Testing seven moments of three qubits

X, Y, Z are Pauli matrices. Does any state have these means?
  (a) ⟨X₃⟩ = 0.1, ⟨Z₁Z₂⟩ = −0.2, ⟨Z₁Z₃⟩ = 0.4, ⟨Z₂Z₃⟩ = 0.8, ⟨X₁X₂Z₃⟩ = −0.1, ⟨Y₁Y₂Z₃⟩ = −0.3, ⟨Z₁Z₂X₃⟩ = 0.3
  (b) ⟨X₃⟩ = 0.8, ⟨Z₁Z₂⟩ = 0.4, ⟨Z₁Z₃⟩ = −0.2, ⟨Z₂Z₃⟩ = −0.6, ⟨X₁X₂Z₃⟩ = 0, ⟨Y₁Y₂Z₃⟩ = 0.4, ⟨Z₁Z₂X₃⟩ = 0.4
  (c) ⟨X₃⟩ = 0.8, ⟨Z₁Z₂⟩ = 0.5, ⟨Z₁Z₃⟩ = −0.1, ⟨Z₂Z₃⟩ = −0.4, ⟨X₁X₂Z₃⟩ = 0.7, ⟨Y₁Y₂Z₃⟩ = −0.3, ⟨Z₁Z₂X₃⟩ = 0.7
  (d) ⟨X₃⟩ = 1, ⟨Z₁Z₂⟩ = −0.4, ⟨Z₁Z₃⟩ = 0, ⟨Z₂Z₃⟩ = 0.4, ⟨X₁X₂Z₃⟩ = 0.2, ⟨Y₁Y₂Z₃⟩ = 0.4, ⟨Z₁Z₂X₃⟩ = −0.4

(a) For A = x₁·Z₁X₂ + x₂·iY₂ + x₃·iY₂X₃ + x₄·iY₁Z₃ + x₅·X₂Z₃ with real x, every state has ⟨A†A⟩ = xᵀMx ≥ 0. Here Mᵢⱼ is the real part of ⟨Oᵢ†Oⱼ⟩, for the operators O in A:
  M₁₁ = 1; M₁₂ = −⟨Z₁Z₂⟩; M₁₃ = −⟨Z₁Z₂X₃⟩; M₁₄ = ⟨X₁X₂Z₃⟩; M₁₅ = ⟨Z₁Z₃⟩
  M₂₂ = 1; M₂₃ = ⟨X₃⟩; M₂₄ = ⟨Y₁Y₂Z₃⟩; M₂₅ = −⟨Z₂Z₃⟩
  M₃₃ = 1; M₃₄ = 0; M₃₅ = 0
  M₄₄ = 1; M₄₅ = 0
  M₅₅ = 1
With the given numbers, M = [[1, 0.2, −0.3, −0.1, 0.4], [0.2, 1, 0.1, −0.3, −0.8], [−0.3, 0.1, 1, 0, 0], [−0.1, −0.3, 0, 1, 0], [0.4, −0.8, 0, 0, 1]]. No principal 2 × 2 minor is negative. Completing squares,
  10xᵀMx = (2/5)(2x₁ − 4x₂ + 5x₅)² + (1/10)(−3x₁ + x₂ + 10x₃)² + (1/14)(11x₁ + 7x₂ − 6x₄)² + (13/7)(x₁ + 2x₄)² − 3x₁².

The squared forms are independent, so a negative coefficient makes xᵀMx negative for some x, and no state has these means. For example, A = 2Z₁X₂ − 3iY₂ + iY₂X₃ − iY₁Z₃ − 3X₂Z₃ demands 24 + 12⟨Z₁Z₂⟩ − 4⟨Z₁Z₂X₃⟩ − 4⟨X₁X₂Z₃⟩ − 12⟨Z₁Z₃⟩ − 6⟨X₃⟩ + 6⟨Y₁Y₂Z₃⟩ − 18⟨Z₂Z₃⟩ ≥ 0, but 24 + 12·(−0.2) − 4·0.3 − 4·(−0.1) − 12·0.4 − 6·0.1 + 6·(−0.3) − 18·0.8 = −0.8.

(b) With the given numbers, M = [[1, −0.4, −0.4, 0, −0.2], [−0.4, 1, 0.8, 0.4, 0.6], [−0.4, 0.8, 1, 0, 0], [0, 0.4, 0, 1, 0], [−0.2, 0.6, 0, 0, 1]]. Completing squares,
  5xᵀMx = (1/5)(2x₂ + 5x₄)² + (1/5)(−2x₁ + 4x₂ + 5x₃)² + (1/25)(−2x₁ + 5x₂ + 15x₅)² + (1/2525)(101x₁ + 5x₅)² − (405/101)x₅².

No state has these means: A = 2iY₂ − iY₂X₃ − iY₁Z₃ − X₂Z₃ demands 7 − 4⟨X₃⟩ − 4⟨Y₁Y₂Z₃⟩ + 4⟨Z₂Z₃⟩ ≥ 0, but 7 − 4·0.8 − 4·0.4 + 4·(−0.6) = −0.2.

(c) With the given numbers, M = [[1, −0.5, −0.7, 0.7, −0.1], [−0.5, 1, 0.8, −0.3, 0.4], [−0.7, 0.8, 1, 0, 0], [0.7, −0.3, 0, 1, 0], [−0.1, 0.4, 0, 0, 1]]. Completing squares,
  10xᵀMx = (1/10)(−7x₁ + 8x₂ + 10x₃)² + (1/10)(7x₁ − 3x₂ + 10x₄)² + (1/20)(2x₁ + 27x₂ − 10x₅)² + (5/4)(7x₂ + 2x₅)² − 95x₂².

No state has these means: A = 2Z₁X₂ − iY₂ + 2iY₂X₃ − iY₁Z₃ + X₂Z₃ demands 11 + 4⟨Z₁Z₂⟩ − 8⟨Z₁Z₂X₃⟩ − 4⟨X₁X₂Z₃⟩ + 4⟨Z₁Z₃⟩ − 4⟨X₃⟩ + 2⟨Y₁Y₂Z₃⟩ + 2⟨Z₂Z₃⟩ ≥ 0, but 11 + 4·0.5 − 8·0.7 − 4·0.7 + 4·(−0.1) − 4·0.8 + 2·(−0.3) + 2·(−0.4) = −0.4.

(d) With the given numbers, M = [[1, 0.4, 0.4, 0.2, 0], [0.4, 1, 1, 0.4, −0.4], [0.4, 1, 1, 0, 0], [0.2, 0.4, 0, 1, 0], [0, −0.4, 0, 0, 1]]. Completing squares,
  5xᵀMx = (1/5)(−2x₂ + 5x₅)² + (1/5)(2x₁ + 5x₂ + 5x₃)² + (1/105)(21x₁ + 5x₄)² + (1/525)(21x₂ + 50x₄)² − (41/25)x₂².

No state has these means: A = 2iY₂ − iY₂X₃ − iY₁Z₃ + X₂Z₃ demands 7 − 4⟨X₃⟩ − 4⟨Y₁Y₂Z₃⟩ − 4⟨Z₂Z₃⟩ ≥ 0, but 7 − 4 − 4·0.4 − 4·0.4 = −0.2.